Is the CCSD density matrix that of any state? Nitrosomethane (CH₃NO) with C–H1 and C–H2 at 1.9 Å, (10e, 9o)

The model geometry is Cs, with these bond lengths in Å: C–N 1.44; N–O 1.21; C–H1, C–H2 1.09; C–H3 1.09. Angles: O–N–C 117°, H3–C–N 114°, H1–C–N 107°. Dihedrals: H1–C–N–O −123°, H3–C–N–O 0°. From there C–H1 and C–H2 are set to 1.9 Å, the pieces moving rigidly. H is the Coulomb Hamiltonian of 10 electrons in the 9 natural orbitals of a ¹A′ CASSCF/cc-pVDZ solution, with 7 inner orbitals (7 a′) kept full. This finite model is defined by its integrals in double precision, and its lower bounds say nothing about the continuum.

Orbitals (Cs labels; main atomic weights):
1 (a′): mixed; N 2s 38%, O 2s 22%, O 2p 19%
2 (a′): σ(C–H3); H3 1s 42%, C 2p 33%
3 (a″): π(N–O); O 2p 44%, N 2p 42%
4 (a′): σ(C–H1, C–H2); H1/H2 1s 45%, C 2p 38%
5 (a″): σ(C–H1, C–H2); H1/H2 1s 48%, C 2p 35%
6 (a″): σ*(C–H1, C–H2); H1/H2 1s 40%, C 2p 29%, O 2p 19%
7 (a′): σ*(C–H1, C–H2); H1/H2 1s 55%, C 2p 29%
8 (a″): π*(N–O); N 2p 43%, C 2p 25%, O 2p 23%
9 (a′): σ*(C–H3); H3 1s 55%, C 2p 29%

The determinant Φ with occupations |222220000⟩ lies at −168.5601 hartree. E is H's lowest singlet eigenvalue, in millihartree (mEh) from there, and −E will be called the correlation energy. Which positivity conditions do the CCSD moments break, and does that take the CCSD energy below E?

Energy bounds are rounded outwards (lower ones down, upper ones up), and the Hartree–Fock, MP2, CCSD and CCSD(T) energies towards E. The bounds' gaps, and the percentages that follow, come from the printed numbers.

⟨H⟩ is linear in the one- and two-electron density matrices (the moments), so its minimum under conditions that every state obeys is a lower bound, here certified in interval arithmetic. The minimizing moments are called the optimum. With annihilators a, occupations n = a†a and their total N, ⟨B†B⟩ ≥ 0 for any linear combination B of monomials aa (D), a†a† (Q) or a†a (G). For aaa (T1) or a†aa (T2), the three-electron terms cancel in ⟨B†B + BB†⟩ ≥ 0. The moments are spin-invariant, and obey the sum rules ⟨X(N − 10)⟩ = ⟨XS_z⟩ = 0 for X = 1 or a†a.

Full CI (2,676 ¹A′ functions) gives a state Ψ with the leading weights |222220000⟩ 0.775, |222111100⟩ 0.051, |222020200⟩ 0.031, |222202000⟩ 0.027, |221211010⟩ 0.019, |220220020⟩ 0.012. Ψ proves E ≤ −183.535 and is numerically exact, so a lower bound's gap to that is its own slack. MP2, CCSD (iterated from the CISD amplitudes) and CCSD(T) are floating-point values for the same H, on the restricted Hartree–Fock solution that Φ relaxes to. Its HOMO–LUMO gap is 0.47 hartree. In mEh from Φ, it lies at −0.824, MP2 at −111.521, CCSD at −181.370 and CCSD(T) at −183.001.

The CCSD moments are symmetrized matrix elements between its left (Λ) and right states. They obey the sum rules and give its energy, but since the two states differ, squares need not be positive. Like the optima, they are uncertified. In this selection, n with no arrow counts both spins, and S is an orbital's spin.
rounded mean of | Ψ | CCSD | DQG+T1+T2 | DQG
n₁ | 1.994 | 1.994 | 1.994 | 1.993
n₂ | 1.980 | 1.981 | 1.979 | 1.973
n₃ | 1.896 | 1.898 | 1.896 | 1.895
n₄ | 1.838 | 1.838 | 1.836 | 1.827
n₅ | 1.804 | 1.810 | 1.802 | 1.782
n₆ | 0.186 | 0.185 | 0.189 | 0.215
n₇ | 0.184 | 0.178 | 0.185 | 0.189
n₈ | 0.097 | 0.096 | 0.098 | 0.102
n₉ | 0.020 | 0.019 | 0.020 | 0.025
a†₇↑a†₇↓a₄↓a₄↑ | −0.182 | −0.185 | −0.184 | −0.204
a†₆↑a†₆↓a₅↓a₅↑ | −0.164 | −0.167 | −0.166 | −0.202
a†₈↑a†₈↓a₃↓a₃↑ | −0.122 | −0.123 | −0.122 | −0.151
S₄·S₅ | −0.047 | −0.051 | −0.048 | −0.050
S₆·S₇ | −0.043 | −0.046 | −0.043 | −0.043

An eigenvalue is the least value of a condition's mean square over B with coefficients of norm 1. For the CCSD moments:
condition | eigenvalue | its operator B
D | −0.0013 | 0.67 a₆↓a₆↑ − 0.44 a₈↓a₆↑ + 0.44 a₈↑a₆↓ − 0.37 a₇↓a₇↑ + 0.12 a₅↓a₅↑ + …
Q | −0.0014 | 0.91 a†₄↑a†₄↓ − 0.36 a†₅↑a†₅↓ + 0.15 a†₇↑a†₇↓ + 0.11 a†₃↑a†₃↓ + …
G | −0.0016 | 0.51 a†₄↑a₆↑ + 0.51 a†₄↓a₆↓ − 0.36 a†₄↑a₈↑ − 0.36 a†₄↓a₈↓ + 0.23 a†₅↑a₇↑ + …
T1 | −0.00061 | 0.91 a₈↓a₈↑a₁↑ − 0.33 a₆↓a₆↑a₁↑ + 0.13 a₈↓a₆↑a₁↑ − 0.12 a₈↑a₆↓a₁↑ + 0.11 a₃↓a₃↑a₁↑ + …
T2 | −0.0044 | 0.34 n₆↓a₅↑ + 0.30 n₆↑a₅↑ + 0.25 n₈↑a₅↑ − 0.22 a†₅↓a₆↓a₆↑ + 0.22 a†₇↓a₆↓a₄↑ + …

CCSD violates D, for example on orbitals 3 [π(N–O)], 5 [σ(C–H1, C–H2)], 6 [σ*(C–H1, C–H2)] and 8 [π*(N–O)]. Take B₁ = a₅↑a₃↑ and B₂ = a₈↑a₆↑.
rounded mean of | Ψ | CCSD
B₁†B₁ = n₃↑n₅↑ | 0.85525 | 0.85472
B₂†B₂ = n₆↑n₈↑ | 0.00464 | 0.00043
B₁†B₂ = a†₃↑a†₅↑a₈↑a₆↑ | 0.01874 | 0.01988
In the last column the cross term's size exceeds the Cauchy–Schwarz limit √(0.85472×0.00043) = 0.01917. For B = B₁ − 37B₂, ⟨B†B⟩ = 0.85472 + 1369×0.00043 − 74×0.01988 = −0.02773, against 5.82065 in Ψ.

CCSD violates Q, for example on orbitals 4, 5 [σ(C–H1, C–H2)] and 7 [σ*(C–H1, C–H2)]. Take B₁ = a†₇↑a†₇↓, B₂ = a†₅↑a†₅↓ and B₃ = a†₄↑a†₄↓.
rounded mean of | Ψ | CCSD
B₁†B₁ = (1−n₇↑)(1−n₇↓) = 1 − n₇↑ − n₇↓ + n₇↑n₇↓ | 0.8719 | 0.8722
B₂†B₂ = (1−n₅↑)(1−n₅↓) = 1 − n₅↑ − n₅↓ + n₅↑n₅↓ | 0.0524 | 0.0465
B₃†B₃ = (1−n₄↑)(1−n₄↓) = 1 − n₄↑ − n₄↓ + n₄↑n₄↓ | 0.0446 | 0.0422
B₁†B₂ = a₇↓a₇↑a†₅↑a†₅↓ = a†₅↑a†₅↓a₇↓a₇↑ | −0.1061 | −0.0971
B₁†B₃ = a₇↓a₇↑a†₄↑a†₄↓ = a†₄↑a†₄↓a₇↓a₇↑ | −0.1820 | −0.1846
B₂†B₃ = a₅↓a₅↑a†₄↑a†₄↓ = a†₄↑a†₄↓a₅↓a₅↑ | 0.0308 | 0.0325
For B = B₁ − 2B₂ + 6B₃, the last column gives ⟨B†B⟩ = 0.8722 + 4×0.0465 + 36×0.0422 + 4×0.0971 − 12×0.1846 − 24×0.0325 = −0.0294, against 0.1883 in Ψ.

CCSD violates G, for example on orbitals 4, 5 [σ(C–H1, C–H2)] and 6, 7 [σ*(C–H1, C–H2)]. Take B₁ = a†₇↓a₅↓, B₂ = a†₅↑a₇↑ and B₃ = a†₄↑a₆↑.
rounded mean of | Ψ | CCSD
B₁†B₁ = n₅↓(1−n₇↓) = n₅↓ − n₅↓n₇↓ | 0.84847 | 0.84668
B₂†B₂ = (1−n₅↑)n₇↑ = n₇↑ − n₅↑n₇↑ | 0.03818 | 0.03069
B₃†B₃ = (1−n₄↑)n₆↑ = n₆↑ − n₄↑n₆↑ | 0.02662 | 0.02125
B₁†B₂ = a†₅↓a₇↓a†₅↑a₇↑ = a†₅↑a†₅↓a₇↓a₇↑ | −0.10612 | −0.09710
B₁†B₃ = a†₅↓a₇↓a†₄↑a₆↑ = a†₄↑a†₅↓a₇↓a₆↑ | −0.11890 | −0.12180
B₂†B₃ = a†₇↑a₅↑a†₄↑a₆↑ = −a†₄↑a†₇↑a₆↑a₅↑ | 0.02149 | 0.02272
For B = B₁ − 4B₂ + 10B₃, the last column gives ⟨B†B⟩ = 0.84668 + 16×0.03069 + 100×0.02125 + 8×0.09710 − 20×0.12180 − 80×0.02272 = −0.01408, against 0.87311 in Ψ.

CCSD violates T1, for example on orbitals 1 [mixed], 3 [π(N–O)], 6 [σ*(C–H1, C–H2)] and 8 [π*(N–O)]. Take B₁ = a₃↓a₃↑a₁↑, B₂ = a₆↓a₆↑a₁↑, B₃ = a₈↓a₈↑a₁↑ and B₄ = a₈↓a₆↑a₁↑ (braces are anticommutators).
rounded mean of | Ψ | CCSD
{B₁†, B₁} = n₁↑n₃↑n₃↓ + (1−n₁↑)(1−n₃↑)(1−n₃↓) = 1 − n₁↑ − n₃↑ − n₃↓ + n₁↑n₃↑ + n₁↑n₃↓ + n₃↑n₃↓ | 0.92953 | 0.92985
{B₂†, B₂} = n₁↑n₆↑n₆↓ + (1−n₁↑)(1−n₆↑)(1−n₆↓) | 0.04584 | 0.04237
{B₃†, B₃} = n₁↑n₈↑n₈↓ + (1−n₁↑)(1−n₈↑)(1−n₈↓) | 0.02196 | 0.02020
{B₄†, B₄} = n₁↑n₆↑n₈↓ + (1−n₁↑)(1−n₆↑)(1−n₈↓) | 0.02227 | 0.01913
{B₁†, B₂} = [n₁↑ + (1−n₁↑)]a†₃↑a†₃↓a₆↓a₆↑ = a†₃↑a†₃↓a₆↓a₆↑ | −0.07641 | −0.07458
{B₁†, B₃} = [n₁↑ + (1−n₁↑)]a†₃↑a†₃↓a₈↓a₈↑ = a†₃↑a†₃↓a₈↓a₈↑ | −0.12175 | −0.12323
{B₁†, B₄} = [n₁↑ + (1−n₁↑)]a†₃↑a†₃↓a₈↓a₆↑ = a†₃↑a†₃↓a₈↓a₆↑ | −0.07643 | −0.07478
{B₂†, B₃} = [n₁↑ + (1−n₁↑)]a†₆↑a†₆↓a₈↓a₈↑ = a†₆↑a†₆↓a₈↓a₈↑ | 0.01898 | 0.02002
{B₂†, B₄} = [n₁↑n₆↑ − (1−n₁↑)(1−n₆↑)]a†₆↓a₈↓ = −(1 − n₁↑ − n₆↑)a†₆↓a₈↓ | −0.00073 | −0.00054
{B₃†, B₄} = [n₁↑n₈↓ − (1−n₁↑)(1−n₈↓)]a†₈↑a₆↑ = −(1 − n₁↑ − n₈↓)a†₈↑a₆↑ | 0.01132 | 0.01188
For B = B₁ − 4B₂ + 12B₃ − 4B₄, the last column gives ⟨B†B + BB†⟩ = 0.92985 + 16×0.04237 + 144×0.02020 + 16×0.01913 + 8×0.07458 − 24×0.12323 + 8×0.07478 − 96×0.02002 − 32×0.00054 − 96×0.01188 = −0.01967, against 0.55009 in Ψ.

The lower bounds L are:
conditions | L | gap over −E | seconds
DQ | −697.017 | 280% | 1.3
DQG | −198.802 | 8.3% | 1.5
DQG+T1 | −189.096 | 3.0% | 3.3
DQG+T1+T2 | −184.265 | 0.40% | 32
Each comes with an identity ⟨H⟩ − L = a sum of squares, which holds for any moments that obey the sum rules. Split by condition, the certificates found give, in mEh:
certificate | moments | D | Q | G | T1 | T2 | rounding | ⟨H⟩ − L
DQ | Ψ | 103.089 | 410.392 | – | – | – | 0.001 | 513.482
DQ | CCSD | 104.304 | 411.343 | – | – | – | 0.000 | 515.647
DQG | Ψ | 1.772 | 2.419 | 11.075 | – | – | 0.001 | 15.267
DQG | CCSD | 1.589 | 2.401 | 13.442 | – | – | 0.000 | 17.432
DQG+T1 | Ψ | 0.281 | 0.318 | 2.213 | 2.748 | – | 0.001 | 5.561
DQG+T1 | CCSD | 0.143 | 0.274 | 4.105 | 3.203 | – | 0.001 | 7.726
DQG+T1+T2 | Ψ | 0.008 | 0.042 | 0.232 | 0.036 | 0.411 | 0.001 | 0.730
DQG+T1+T2 | CCSD | 0.032 | 0.085 | 1.004 | 0.079 | 1.695 | 0.000 | 2.895

CCSD is at least 2.165 mEh above E (about 1.2% of −E), although no state has its moments. CCSD(T) is at least 0.534 mEh above E (about 0.29% of −E). MP2 is at least 72.014 mEh above E (about 39% of −E).